Raising a lower bound a few operators at a time: two C–C π bonds of cis-hex-3-ene-1,5-diyne with its C5–C6 bond stretched to 2.25 Å

cis-hex-3-ene-1,5-diyne (C₆H₄, SMILES C#C/C=C\C#C, with its heavy atoms numbered from the left), with its C5–C6 bond stretched from 1.20 to 2.25 Å. It lies in the xy plane. We keep 4 electrons in 4 localized RHF/6-31G orbitals, and freeze the other 36. Filled in the mean field: 1 = πz(C5–C6), 2 = π(C5–C6). Empty: 3 = πz*(C5–C6), 4 = π*(C5–C6).

Let a_p and b_p remove an up and a down electron from orbital p, and E_pq = a_p†a_q + b_p†b_q. Then H = Σ h_pq E_pq + ½ Σ (pq|rs) (E_pq E_rs − δ_qr E_ps) is defined by these rounded integrals, with h_pq = h_qp and (pq|rs) = (qp|rs) = (rs|pq). Any others are set to zero. That can drop small repulsion integrals. With that and the rounding, this H is only a model of the active space. Energies are in millihartree.
h11 = −1240, h22 = −1273, h33 = −1143, h44 = −1222, h13 = 49, h24 = 58
(11|11) = 345, (11|22) = 330, (11|33) = 351, (11|44) = 344, (22|22) = 371, (22|33) = 348, (22|44) = 392, (33|33) = 416, (33|44) = 386, (44|44) = 431
(12|12) = 13, (13|13) = 132, (14|14) = 12, (23|23) = 12, (24|24) = 167, (34|34) = 16
(11|13) = −30, (11|24) = −26, (22|13) = −10, (22|24) = −10, (33|13) = 44, (33|24) = 46, (44|13) = 13, (44|24) = 22
(12|14) = −3, (12|34) = 13, (13|24) = 124, (14|23) = 12, (23|34) = 4

E₀ is the lowest energy of this finite-basis H for N↑ = 2 up and N↓ = 2 down electrons. Write u_p = a_p†a_p and d_p = b_p†b_p for the occupations. ⟨H⟩ is linear in the moments, the expectation values of normal-ordered products, which make up the reduced density matrices (RDMs). As H is real, we can take the state to be real, so that a product and its adjoint have the same moment. We also average every state over exchanging up and down, so that ⟨d1⟩ = ⟨u1⟩ and so on. Minimizing ⟨H⟩ over all values of the moments that meet a chosen set of necessary conditions is a semidefinite program, and gives a lower bound (the variational 2-RDM method, or bootstrap).

The N-representability conditions that we impose are:
- Sum rules: ⟨(N↑ − 2)X⟩ = ⟨(N↓ − 2)X⟩ = 0, where X is 1, a_p†a_q or b_p†b_q.
- Box bounds: a product of occupations has a moment between 0 and 1, and any other moment is within ±0.5.
- ⟨A†A⟩ ≥ 0 for each single operator A that is a product of one or two creators or annihilators.
- The square O†O has ⟨O†O⟩ ≥ 0 for every real combination O of the operators in a chosen basis, so that their moment matrix ⟨A†B⟩ is positive semidefinite. It has a block for each way of changing N↑ and N↓, up to exchanging them: a†a (with b†b and 1), a†b, aa, ba, a†a†, a†b†, a and a†. Complete blocks give the P (pair), Q (hole pair) and G (particle–hole) conditions.

This H is small enough to diagonalize, so we do that first. To make a trial state, we take the main kets of the exact lowest state, and optimize and round their amplitudes. This trial state, which we don't normalize, gives an upper bound. In its kets, pq creates the singlet pair a_p†b_q† + a_q†b_p†, and pp creates a_p†b_p†.
ψ = 20|11 22⟩ − 9|11 44⟩ − 6|22 33⟩ + 4|33 44⟩ + 3|12 34⟩ + 2|13 22⟩
Its energy is U ≈ −3168.912. The orbitals hold 1.74, 1.60, 0.26 and 0.40 electrons. By the gap we mean U minus the lower bound, and by a gain or loss a rise or fall of the lower bound. We also solve with complete blocks beforehand, and use that bound and E₀ to judge our progress and decide when to stop.

We start from the 12 operators that come nearest to annihilating ψ, and add 21 by a quick search that, after each solve, takes the candidate with the highest estimated gain per operator. That gives this basis:
Block a†a: 1, a1†a3, a2†a4, a3†a1, u3, a4†a2, d1, b1†b3, b2†b4, b3†b1, b4†b2, d4
Block a†b: a1†b1, a1†b3, a2†b4, a3†b3, a4†b4
Block aa: a3a1, a4a2
Block ba: b1a1, b3a1, b2a2, b4a2, b1a3, b3a3, b2a4, b4a4
Block a†a†: a1†a3†, a2†a4†
Block a†b†: a1†b3†, a2†b4†, a3†b1†, a4†b2†
The bound is then −3257.9.

At each step we look for single operators or small groups that would rule out the current minimizer, and shortlist them, mainly by cheap estimates that use ψ. We try each candidate by solving again, and keep the one that raises the bound most per operator. Those that we show or work through are picked afterwards: the winner, and a sample that favours large gains and violations. Choices are made before rounding, and ties or very near ties are broken arbitrarily. Gains, losses and computed bounds follow from the rounded gaps, so a very small gain or loss shows as zero. Moments, matrix entries, weights and other diagnostics are each rounded from unrounded values, so they can disagree in the last digits, or show as zero when small. Numbers are computed in floating point unless they are called proved. Proved bounds are rounded outwards, and the windows between them come from the printed numbers. By the minimizer we mean the optimal moments, taken near their analytic centre if they aren't unique.

In tables, O combines the new operators, and perhaps some already in the basis, so that its square has a negative average at the minimizer.

Steps 1 and 2, showing only what we keep:
step | gap | add | O | ⟨O†O⟩ | in ψ | gain
1 | 89.0 | a2†b2 | a3†b3 − 0.9 a2†b2 | −0.68 | 0.063 | 20.7
2 | 68.3 | u1 | u3 + 0.8 u1 + 0.6 d1 − 1.3 | −0.12 | 0.036 | 8.4

The dual solution is a certificate: it writes ⟨H⟩ as the bound plus nonnegative terms, such as weighted squares. A term's slack is its value in ψ, so the slacks add up to the gap and show where the bound, or ψ, falls short. In a tight certificate, an operator's square can therefore have a large weight only if the operator nearly annihilates ψ. A certificate's split into squares isn't unique, so squares that we quote in different places can come from different splits.

Step 3. The gap is 59.9. We try 22 candidates, and show 9.
add | O | ⟨O†O⟩ | in ψ | gain
u2 | u2 − u3 − d1 + 0.8 d4 − 0.4 b2†b4 − 0.2 a4†a2 | −0.036 | 0.018 | 0.7
a2†a3, b4†b1 | a2†a3 + 0.6 b4†b1 | −0.39 | 0.15 | 12.5
a3†a2, b1†b4, b2†b3 | b1†b4 + 0.6 a3†a2 − 0.4 b2†b3 | −0.46 | 0.16 | 12.8
a1†b2, a2†b1 | a1†b2 − a2†b1 | −0.77 | 0.21 | 3.5
a3†b1 | a2†b4 − 0.6 a3†b1 | −0.16 | 0.34 | 6.9
a4†b2 | a1†b3 − 0.6 a4†b2 | −0.21 | 0.24 | 8.6
b2a1, b3a4 | b3a4 + 0.5 b2a1 | −0.29 | 0.12 | 11.1
b1a2, b4a3 | b4a3 + 0.5 b1a2 | −0.29 | 0.12 | 11.1
a1†b1† | a1†b1† − 0.9 a2†b4† − 0.9 a4†b2† | −0.22 | 0.12 | 1.1
We keep a4†b2, which moves an electron from π(C5–C6) to π*(C5–C6) and flips its spin. The new certificate has a4†b2 in the square of a1†b3 − 0.35 a2†b4 − 0.34 a4†b2 − 0.17 a1†b1 + …, with weight 71, and its cross terms with a4†b2 supply all of the coefficient 48 of ⟨a1†b2†b3a4⟩ in ⟨H⟩.

If a square averages to −v at the minimizer, forcing it up to zero should raise the bound by about kv²/2, where k is its stiffness. A new operator often gains more than that, since it allows other squares too. One extra solve gives the stiffness of every square: 1/k = gᵀ(∇²Φ)⁻¹g, where g is the gradient of that average with respect to the independent moments, and Φ = −μ Σ log det is the interior-point solver's barrier, summed over the blocks and scalar inequalities, at the central path's point with μ = gap/200. These estimates can be a poor guide, so we leave them out at steps where box bounds account for much of the gap.

Step 4. The gap is 51.3. We try 22 candidates, and show 10.
Slack in each block or other part of the certificate, leaving out any that rounds to zero: box bounds 4, single operators 2, a†a 23, a†b 16, ba 6.
Terms with most slack, taking at most one from each block: the square of a2†a4 + 0.71 b2†b4 + 0.69 a1†a3 + 0.61 u3 + … with weight 170 has 14; the square of a1†b3 − 0.36 a2†b4 − 0.34 a4†b2 + 0.15 a3†b3 + … with weight 71 has 12; 8.7(0.5 + ⟨a1†b1†b2a2⟩) has 4.3.
The minimizer has ⟨a1†b1†b2a2⟩ = −0.5 (0.00 in ψ; coefficient 26 in ⟨H⟩, counting every term with this moment), ⟨u1⟩ = 0.80, ⟨u2⟩ = 0.79 and ⟨u1d2⟩ = 0.68. For O = a1†b2 − a2†b1,
⟨O†O⟩ = [⟨u2⟩ − ⟨u1d2⟩] + [⟨u1⟩ − ⟨u1d2⟩] + 2⟨a1†b1†b2a2⟩ = 0.11 + 0.12 − 1.00 = −0.77, against 0.21 in ψ.
Adding a1†b2 and a2†b1 would give the enlarged matrix the lowest eigenvalue −0.39, whose eigenvector's square has stiffness 120, which suggests a gain of 9.1. They gain 3.2, though neither helps alone.
Other candidates:
add | lowest eigenvector of the enlarged matrix | eigenvalue −v | eigenvector's square in ψ | k | kv²/2 | gain
a1†a2, b2†b1 | 0.7 a1†a2 + 0.7 b2†b1 | −0.29 | 0.14 | 110 | 4.6 | 2.5
a3†a2, a4†a1, b2†b3 | 0.9 b2†b3 + 0.4 a4†a1 − 0.2 a3†a2 | −0.21 | 0.10 | 410 | 9.0 | 5.5
a3†a2, b1†b4 | 0.9 b1†b4 + 0.4 a3†a2 | −0.15 | 0.067 | 560 | 6.3 | 4.0
a3†a2, b1†b4, b2†b3 | 0.8 b1†b4 − 0.5 b2†b3 + 0.5 a3†a2 | −0.20 | 0.10 | 340 | 6.8 | 5.1
a4†a1, b2†b3 | 0.9 b2†b3 + 0.4 a4†a1 | −0.16 | 0.067 | 650 | 8.3 | 4.5
d3 | 0.4 d3 + 0.4 u3 + 0.3 u1 − 0.6 + … | −0.021 | 0.0057 | 10000 | 2.2 | 3.4
a3†b1 | 0.6 a2†b4 + 0.5 a1†b3 − 0.4 a4†b2 − 0.4 a3†b1 + … | −0.10 | 0.020 | 720 | 3.6 | 3.5
b2a1, b1a2, b4a3, b3a4 | 0.6 b4a3 + 0.6 b3a4 + 0.4 b2a1 + 0.4 b1a2 | −0.42 | 0.061 | 260 | 23 | 20.2
a1†b1†, a2†b2† | 0.7 a2†b2† + 0.7 a1†b1† − 0.2 a2†b4† − 0.2 a4†b2† + … | −0.43 | 0.13 | 150 | 14 | 5.2
We keep b2a1, b1a2, b4a3 and b3a4.

Step 5. The gap is 31.1. We try 22 candidates, and show 7.
Terms with most slack: the square of a2†a4 + 0.92 b2†b4 + 0.77 u3 + 0.72 b1†b3 + … with weight 121 has 10; 10(0.5 + ⟨a1†b1†b2a2⟩) has 5; the square of b3a3 + 0.97 b4a4 + 0.8 b1a1 + 0.6 b2a2 + … with weight 16 has 2.9.
The minimizer has ⟨a1†b4†b3a2⟩ = −0.127 (−0.08 in ψ; coefficient 52 in ⟨H⟩), ⟨u1d4⟩ = 0.10 (0.16 in ψ) and ⟨u2d3⟩ = 0.058 (0.085 in ψ). For O = b2a3 + 0.8 b1a4,
⟨O†O⟩ = ⟨u2d3⟩ + 0.64⟨u1d4⟩ + 1.6⟨a1†b4†b3a2⟩ = 0.058 + 0.064 − 0.203 = −0.081, against 0.060 in ψ.
Adding b2a3 and b1a4 would give eigenvalue −0.074 and stiffness 850, so we expect 2.3. They gain 2.0, and separately they gain 0.0 and 0.8.
Other candidates:
add | eigenvector | −v | in ψ | k | kv²/2 | gain
a1†a2, b2†b1 | 0.7 a1†a2 + 0.7 b2†b1 | −0.37 | 0.14 | 190 | 13 | 3.4
a2†a1, b1†b2 | 0.7 b1†b2 + 0.7 a2†a1 | −0.37 | 0.14 | 190 | 13 | 3.4
u4 | 0.6 u3 + 0.4 u4 − 0.4 d4 − 0.4 + … | −0.024 | 0.0049 | 1400 | 0.4 | 1.7
d2 | 0.6 d2 − 0.5 u1 − 0.4 u3 − 0.3 a1†a3 + … | −0.039 | 0.023 | 1900 | 1.4 | 3.1
a1†b2, a2†b1 | 0.7 a1†b2 − 0.7 a2†b1 | −0.49 | 0.10 | 300 | 36 | 5.2
a1†b1†, a2†b2† | 0.7 a1†b1† + 0.7 a2†b2† − 0.2 a2†b4† − 0.2 a4†b2† + … | −0.47 | 0.12 | 250 | 28 | 6.0
We keep d2, which counts the down electrons in π(C5–C6). To see why d2 and the constant go together, note that d2|11 22⟩ = |11 22⟩. So this ket of ψ is annihilated by d2 − 1. Its square averages to 0.20 in ψ, against 0.80 for d2 alone. The new certificate has d2 in the square of d2 − 0.87 a1†a3 − 0.77 b1†b3 − 1.03 + …, with weight 69.

Step 6. The gap is 27.99. We try 22 candidates, and show 10.
Slack by part: box bounds 4.9, single operators 1.1, a†a 13.1, a†b 3.5, aa 0.2, ba 5.0, a†a† 0.2.
(a) The minimizer has ⟨u2d3⟩ = 0.00 (0.08 in ψ), ⟨a1†b4†b3a2⟩ = −0.111 (−0.078 in ψ; coefficient 52 in ⟨H⟩) and ⟨u1d4⟩ = 0.07 (0.16 in ψ). For O = b2a3 + 0.7 b1a4,
⟨O†O⟩ = ⟨u2d3⟩ + 0.49⟨u1d4⟩ + 1.4⟨a1†b4†b3a2⟩ = 0.000 + 0.034 − 0.155 = −0.121, against 0.052 in ψ.
Adding b2a3 and b1a4 would give eigenvalue −0.089 and stiffness 700, so we expect 2.8. They gain 2.38, and separately they gain 0.33 and 0.07.
(b) The minimizer has ⟨a1†b1†b2a2⟩ = −0.5 (0.00 in ψ; coefficient 26 in ⟨H⟩), ⟨u1⟩ = 0.85, ⟨u2⟩ = 0.82 and ⟨u1d2⟩ = 0.81. For O = a1†b2 − a2†b1,
⟨O†O⟩ = [⟨u2⟩ − ⟨u1d2⟩] + [⟨u1⟩ − ⟨u1d2⟩] + 2⟨a1†b1†b2a2⟩ = 0.01 + 0.04 − 1.00 = −0.95, against 0.21 in ψ.
Adding a1†b2 and a2†b1 would give eigenvalue −0.47 and stiffness 400, so we expect 44, except that a gain can't exceed the gap. They gain 4.94, though neither helps alone.
(c) The minimizer has ⟨u1d1⟩ = 0.79 and ⟨u2d2⟩ = 0.80. For O = a1†b1† + 0.9 a2†b2†,
⟨O†O⟩ = [1 − 2⟨u1⟩ + ⟨u1d1⟩] + 0.81[1 − 2⟨u2⟩ + ⟨u2d2⟩] + 1.8⟨a1†b1†b2a2⟩ = 0.09 + 0.13 − 0.90 = −0.68, against 0.23 in ψ.
Adding a1†b1† and a2†b2† would give eigenvalue −0.39 and stiffness 340, so we expect 26. They gain 5.28, and separately they gain 0.81 and 0.00.
Gains from other candidates: a1†a2 and b2†b1 → 4.23; a2†a1 and a4†a3 → 0.51; a2†a1 and b1†b2 → 4.23; a3†b1 → 0.84; a4a1 and a3a2 → 0.54; a1†a4† and a2†a3† → 0.54; a1†b1† → 0.81.
We keep a1†b1† and a2†b2†.

Step 7. The gap is 22.71. We try 22 candidates, and show 9.
Terms with most slack: the square of a2†a4 + 0.96 b2†b4 + 0.81 b1†b3 + 0.81 a1†a3 + … with weight 108 has 8; the square of a2†b4 − 0.52 a1†b3 − 0.47 a4†b4 + 0.39 a1†b1 + … with weight 37 has 1.8.
(a) The minimizer has ⟨a1†b1†b2a2⟩ = −0.130 (0.00 in ψ; coefficient 26 in ⟨H⟩), ⟨u1⟩ = 0.860, ⟨u2⟩ = 0.808, ⟨u4⟩ = 0.19, ⟨u1d1⟩ = 0.82, ⟨u2d2⟩ = 0.79, ⟨u4d4⟩ = 0.18, ⟨a1†b1†b4a4⟩ = −0.08 and ⟨a2†b2†b4a4⟩ = −0.33. For O = a2†b2† + 0.9 a1†b1† + 0.5 a4†b4†,
⟨O†O⟩ = [1 − 2⟨u2⟩ + ⟨u2d2⟩] + 0.81[1 − 2⟨u1⟩ + ⟨u1d1⟩] + 0.25[1 − 2⟨u4⟩ + ⟨u4d4⟩] + 1.8⟨a1†b1†b2a2⟩ + ⟨a2†b2†b4a4⟩ + 0.9⟨a1†b1†b4a4⟩ = 0.174 + 0.081 + 0.200 − 0.234 − 0.330 − 0.072 = −0.181, against 0.080 in ψ.
Adding a4†b4† would give eigenvalue −0.091 and stiffness 570, so we expect 2.4. It gains 1.73.
(b) The minimizer has ⟨u3⟩ = 0.14, ⟨u1d1⟩ = 0.818, ⟨u3d3⟩ = 0.10, ⟨a1†b1†b3a3⟩ = −0.27 and ⟨a2†b2†b3a3⟩ = 0.01. For O = a1†b1† + 0.6 a2†b2† + 0.3 a3†b3†,
⟨O†O⟩ = [1 − 2⟨u1⟩ + ⟨u1d1⟩] + 0.36[1 − 2⟨u2⟩ + ⟨u2d2⟩] + 0.09[1 − 2⟨u3⟩ + ⟨u3d3⟩] + 1.2⟨a1†b1†b2a2⟩ + 0.6⟨a1†b1†b3a3⟩ + 0.36⟨a2†b2†b3a3⟩ = 0.098 + 0.063 + 0.074 − 0.156 − 0.162 + 0.004 = −0.079, against 0.063 in ψ.
Adding a3†b3† would give eigenvalue −0.055 and stiffness 920, so we expect 1.4. It gains 1.12.
(c) The minimizer has ⟨u2d3⟩ = 0.00 (0.08 in ψ), ⟨u1d4⟩ = 0.05 (0.16 in ψ) and ⟨a1†b4†b3a2⟩ = −0.111 (−0.078 in ψ; coefficient 52 in ⟨H⟩). For O = b3a2 + 0.8 b4a1,
⟨O†O⟩ = ⟨u2d3⟩ + 0.64⟨u1d4⟩ + 1.6⟨a1†b4†b3a2⟩ = 0.000 + 0.032 − 0.178 = −0.146, against 0.060 in ψ.
Adding b4a1 and b3a2 would give eigenvalue −0.10 and stiffness 690, so we expect 3.5. They gain 2.41, and separately they gain 0.03 and 0.65.
Gains from other candidates: a1†a2, b2†b1 and b4†b3 → 1.82; a2†a1, a4†a3 and b1†b2 → 1.82; b2†b1 and b4†b3 → 0.66; a1†b2 and a2†b1 → 1.17; a3†b4 and a4†b3 → 0.08; a1†a4† and a2†a3† → 0.66.
We keep a4†b4†, which puts a pair into π*(C5–C6). Note that a2†b2†|11 44⟩ = a4†b4†|11 22⟩. These kets have amplitudes −9 and 20 in ψ, so they cancel in a2†b2† + 0.45 a4†b4†. Its square averages to 0.0057 in ψ, against 0.17 for a2†b2† alone. The new certificate has a4†b4† in the square of a2†b2† + 0.66 a1†b1† − 0.55 a2†b4† + 0.51 a4†b4† + …, with weight 13, and its cross terms with a4†b4† supply 8.5 of the coefficient 24 of ⟨a1†b1†b4a4⟩ in ⟨H⟩.

Step 8. The gap is 20.98. We try 22 candidates, and show 9.
The minimizer has ⟨a1†b1†b4a4⟩ = −0.08 (0.00 in ψ; coefficient 24 in ⟨H⟩) and ⟨a1†b1†b2a2⟩ = −0.023 (0.000 in ψ; coefficient 26 in ⟨H⟩). For A = a1†b1†, B = a2†b2†, C = a4†b4† and D = a3†b3†,
⟨A†A⟩ = 1 − 2⟨u1⟩ + ⟨u1d1⟩ = 0.098
⟨A†B⟩ = ⟨a1†b1†b2a2⟩ = −0.023, ⟨B†B⟩ = 1 − 2⟨u2⟩ + ⟨u2d2⟩ = 0.174
⟨A†C⟩ = ⟨a1†b1†b4a4⟩ = −0.080, ⟨B†C⟩ = ⟨a2†b2†b4a4⟩ = −0.329, ⟨C†C⟩ = 1 − 2⟨u4⟩ + ⟨u4d4⟩ = 0.79
⟨A†D⟩ = ⟨a1†b1†b3a3⟩ = −0.269, ⟨B†D⟩ = ⟨a2†b2†b3a3⟩ = −0.03, ⟨C†D⟩ = ⟨a3†b3†b4a4⟩ = 0.03, ⟨D†D⟩ = 1 − 2⟨u3⟩ + ⟨u3d3⟩ = 0.82
So O = A + 0.8B + 0.4C + 0.3D has ⟨O†O⟩ = −0.070, against 0.0074 in ψ.
Adding a3†b3† would give eigenvalue −0.038 and stiffness 1400, so we expect 1.0. It gains 0.80.
Other candidates:
add | eigenvector | −v | in ψ | k | kv²/2 | gain
a1†a2, a3†a4 | 0.8 a1†a2 + 0.6 a3†a4 | −0.063 | 0.053 | 340 | 0.67 | 0.60
a2†a1, b2†b1, b4†b3 | 0.7 b4†b3 + 0.5 b2†b1 + 0.4 a2†a1 | −0.11 | 0.037 | 340 | 2.1 | 1.51
u4 | 0.5 u4 − 0.4 d4 + 0.4 d1 − 0.3 u1 + … | −0.025 | 0.019 | 250 | 0.08 | 0.24
b1†b2, b3†b4 | 0.8 b1†b2 + 0.6 b3†b4 | −0.063 | 0.053 | 340 | 0.67 | 0.60
a3†b1 | 0.9 a1†b3 − 0.3 a4†b4 − 0.2 a2†b4 − 0.2 a3†b1 + … | −0.017 | 0.010 | 4800 | 0.69 | 0.85
b4a1, b3a2 | 0.8 b3a2 + 0.6 b4a1 + 0.2 b3a4 + 0.2 b4a3 + … | −0.095 | 0.032 | 740 | 3.3 | 2.24
b2a3, b1a4 | 0.8 b2a3 + 0.6 b1a4 + 0.2 b4a3 + 0.2 b3a4 + … | −0.095 | 0.032 | 740 | 3.3 | 2.24
a3†b2†, a4†b1† | 0.8 a4†b1† + 0.6 a3†b2† | −0.084 | 0.037 | 680 | 2.4 | 1.74
We keep b4a1 and b3a2. The new certificate has b4a1 in the square of b3a2 + 0.67 b4a1 + 0.32 b3a4 − 0.08 b4a3 + …, with weight 24, and its cross terms with b4a1 supply 32 of the coefficient 52 of ⟨a1†b4†b3a2⟩ in ⟨H⟩.

Step 9. The gap is 18.74. We try 22 candidates, and show 8.
add | eigenvector | −v | in ψ | k | kv²/2 | gain
a1†a2, b1†b2, b3†b4 | 0.7 b1†b2 + 0.7 b3†b4 + 0.4 a1†a2 | −0.027 | 0.041 | 390 | 0.14 | 0.13
a2†a1, a4†a3 | 0.8 a4†a3 + 0.7 a2†a1 | −0.010 | 0.054 | 410 | 0.02 | 0.02
u2 | 0.6 u2 − 0.5 d1 − 0.4 d2 − 0.3 u3 + … | −0.034 | 0.0035 | 280 | 0.16 | 0.20
b1†b2, b3†b4 | 0.8 b1†b2 + 0.7 b3†b4 | −0.0080 | 0.054 | 380 | 0.01 | 0.01
a3†b1 | 0.7 a1†b3 − 0.6 a2†b4 − 0.2 a3†b1 + 0.2 a4†b2 + … | −0.010 | 0.018 | 2900 | 0.15 | 0.18
a4a1, a3a2 | 0.8 a3a2 + 0.7 a4a1 | −0.010 | 0.038 | 470 | 0.02 | 0.02
a1†a4†, a2†a3†, a3†a4† | 0.8 a1†a4† + 0.6 a2†a3† + 0.06 a3†a4† | −0.013 | 0.035 | 470 | 0.04 | 0.03
a3†b3† | 0.7 a1†b1† + 0.6 a2†b2† + 0.3 a4†b4† + 0.2 a3†b3† + … | −0.034 | 0.0039 | 1100 | 0.64 | 0.59
We keep a3†b3†, which puts a pair into πz*(C5–C6). Note that a1†b1†|22 33⟩ = a3†b3†|11 22⟩. These kets have amplitudes −6 and 20 in ψ, so they cancel in a1†b1† + 0.3 a3†b3†. Its square averages to 0.0029 in ψ, against 0.090 for a1†b1† alone. The new certificate has a3†b3† in the square of a1†b1† + 0.8 a2†b2† + 0.4 a4†b4† + 0.33 a3†b3† + …, with weight 11, and its cross terms with a3†b3† supply 5.9 of the coefficient 24 of ⟨a2†b2†b3a3⟩ in ⟨H⟩.

Step 10. The gap is 18.15. We try 23 candidates, and show 6.
Slack by part: a†a 11.2, a†b 2.3, aa 0.4, ba 2.9, a†a† 0.4, a†b† 1.0.
Gains from some candidates: a1†a2, a3†a4, b1†b2 and b3†b4 → 0.95; u2 → 0.16; u4 → 0.16; a3†b1 → 0.15; a4a1 and a3a2 → 0.03; a1†a4†, a2†a3† and a3†a4† → 0.04.
A larger group can help where its members can't. So when progress is slow, we may also add many of a block's operators at once, and repeatedly drop those that the certificate needs least. Of the groups along the way that are small enough for one step (never over 14) and keep over 15% of the gain that the pruning starts with, we take the one that gains most per operator. Blocks that are hardly violated or lack fewer than four operators are left out. A dash means that the operators added gain too little to be worth pruning, or that pruning left no such group.
block | lowest eigenvalue if complete | missing operators | gain from all | group left by pruning | its gain | per operator
a†a | −0.090 | 19 | 4.83 | a2†a1, a2†a3, a4†a3, b1†b4, b2†b1, b4†b1, b4†b3 | 3.23 | 0.46
a†b | −0.0083 | 9 | 0.16 | – | – | –
aa | −0.018 | 4 | 0.07 | – | – | –
a†a† | −0.018 | 4 | 0.07 | – | – | –
a†b† | −0.056 | 8 | 1.03 | a1†b2†, a2†b1†, a3†b4†, a4†b3† | 0.93 | 0.23
We keep a2†a1, a2†a3, a4†a3, b1†b4, b2†b1, b4†b1 and b4†b3.

Step 11. The gap is 14.92. We try 17 candidates, and show 7.
Terms with most slack: the square of a1†a3 + 0.96 a2†a4 + 0.84 b2†b4 + 0.95 + … with weight 134 has 7.0.
add | eigenvector | −v | in ψ | k | kv²/2 | gain
a1†a4 | 0.6 a1†a4 + 0.6 b1†b4 + 0.4 a2†a3 − 0.2 b4†b3 + … | −0.021 | 0.040 | 720 | 0.16 | 0.38
u2 | 0.6 u2 − 0.5 d1 − 0.3 d2 − 0.3 u3 + … | −0.036 | 0.0017 | 550 | 0.36 | 0.38
a3†a4 | 0.7 a2†a3 + 0.6 b1†b4 − 0.2 a4†a3 − 0.08 a3†a4 + … | −0.00093 | 0.030 | 11000 | <0.01 | 0.04
u4 | 0.5 u4 + 0.5 d1 − 0.4 u1 − 0.4 d4 + … | −0.029 | 0.017 | 400 | 0.17 | 0.38
b1†b2 | 0.7 a2†a3 + 0.4 b1†b4 + 0.4 a4†a3 + 0.1 b1†b2 + … | −0.0016 | 0.035 | 5400 | 0.01 | 0.05
a3†b1 | 0.7 a1†b3 + 0.6 a2†b4 − 0.3 a4†b2 − 0.3 a3†b1 + … | −0.038 | 0.0065 | 450 | 0.32 | 0.40
b2a3 | 0.6 b3a4 + 0.6 b4a3 + 0.3 b2a3 + 0.3 b3a2 + … | −0.0032 | 0.022 | 4700 | 0.02 | 0.11
We keep a3†b1, which moves an electron from πz(C5–C6) to πz*(C5–C6) and flips its spin. Note that a1†b3|22 33⟩ = −a3†b1|11 22⟩. These kets have amplitudes −6 and 20 in ψ, so they cancel in a1†b3 − 0.3 a3†b1. Its square averages to 0.020 in ψ, against 0.11 for a1†b3 alone. The new certificate has a3†b1 in the square of a1†b3 + 0.86 a2†b4 − 0.45 a4†b2 − 0.34 a3†b1 + …, with weight 10.

With 22 operators added, the bound is −3183.43 and the gap is 14.52. We stop here, because little is left to gain in this way.

To judge what completing one block would gain, we can add up kv²/2 over the negative eigenvectors that it would have at the last minimizer:
block | lowest eigenvalue | Σ kv²/2 | gain
a†a | −0.046 | 1.0 | 1.33
a†b | −0.017 | 0.09 | 0.15
aa | 0 | 0 | 0.00
ba | −0.0026 | 0.02 | 0.05
a†a† | 0 | 0 | 0.00
a†b† | −0.046 | 0.37 | 0.21
Completing every block, which gives all of P, Q and G, would leave a gap of 13.05. Adding the T1 and T2 conditions as well, ⟨O†O + OO†⟩ ≥ 0 for every cubic O, would leave 5.98.

To see which of the first 10 choices still matter, we take each out of the final basis in turn:
operators | gain when added | loss if removed now
a2†b2 | 20.7 | 12.53
u1 | 8.4 | 1.22
a4†b2 | 8.6 | 1.19
b2a1, b1a2, b4a3, b3a4 | 20.2 | 3.67
d2 | 3.1 | 2.42
a1†b1†, a2†b2† | 5.28 | 7.39
a4†b4† | 1.73 | 1.10
b4a1, b3a2 | 2.24 | 0.28
a3†b3† | 0.59 | 0.78
a2†a1, a2†a3, a4†a3, b1†b4, b2†b1, b4†b1, b4†b3 | 3.23 | 3.48

The sum-of-squares certificate for the conditions that we chose, rounded to rational numbers and verified in exact arithmetic, proves E₀ ≥ −3183.44. These are some of its main squares:
weight | operator | slack
166 | a1†a3 + 0.74 a2†a4 + 0.65 b1†b3 + 0.81 + … | 6.2
58 | b3a3 + 0.32 b1a1 + 0.25 b4a4 + 0.16 b2a2 + … | 0.3
43 | b4a4 + 0.44 b2a2 + 0.27 b4a2 + 0.27 b2a4 + … | 0.2
42 | b2†b4 + 0.93 a2†a4 + 0.42 a4†a2 + 0.37 u3 + … | 2.5
21 | b4†b3 + 0.94 a4†a3 + 0.94 b2†b1 + 0.89 a2†a1 + … | 0.6
21 | u3 − 0.96 d4 + 0.93 u1 − 0.9 d2 + … | 0.02
Note that b3a3|22 33⟩ = b1a1|11 22⟩. These kets have amplitudes −6 and 20 in ψ, so they cancel in b3a3 + 0.3 b1a1. Its square averages to 0.0029 in ψ, against 0.090 for b3a3 alone.

With the trial state, we have proved −3183.44 ≤ E₀ ≤ −3168.91, a window of 14.53. Our earlier diagonalization gave E₀ ≈ −3170.03, so the lower bound is off by 13.41 and the upper by 1.12.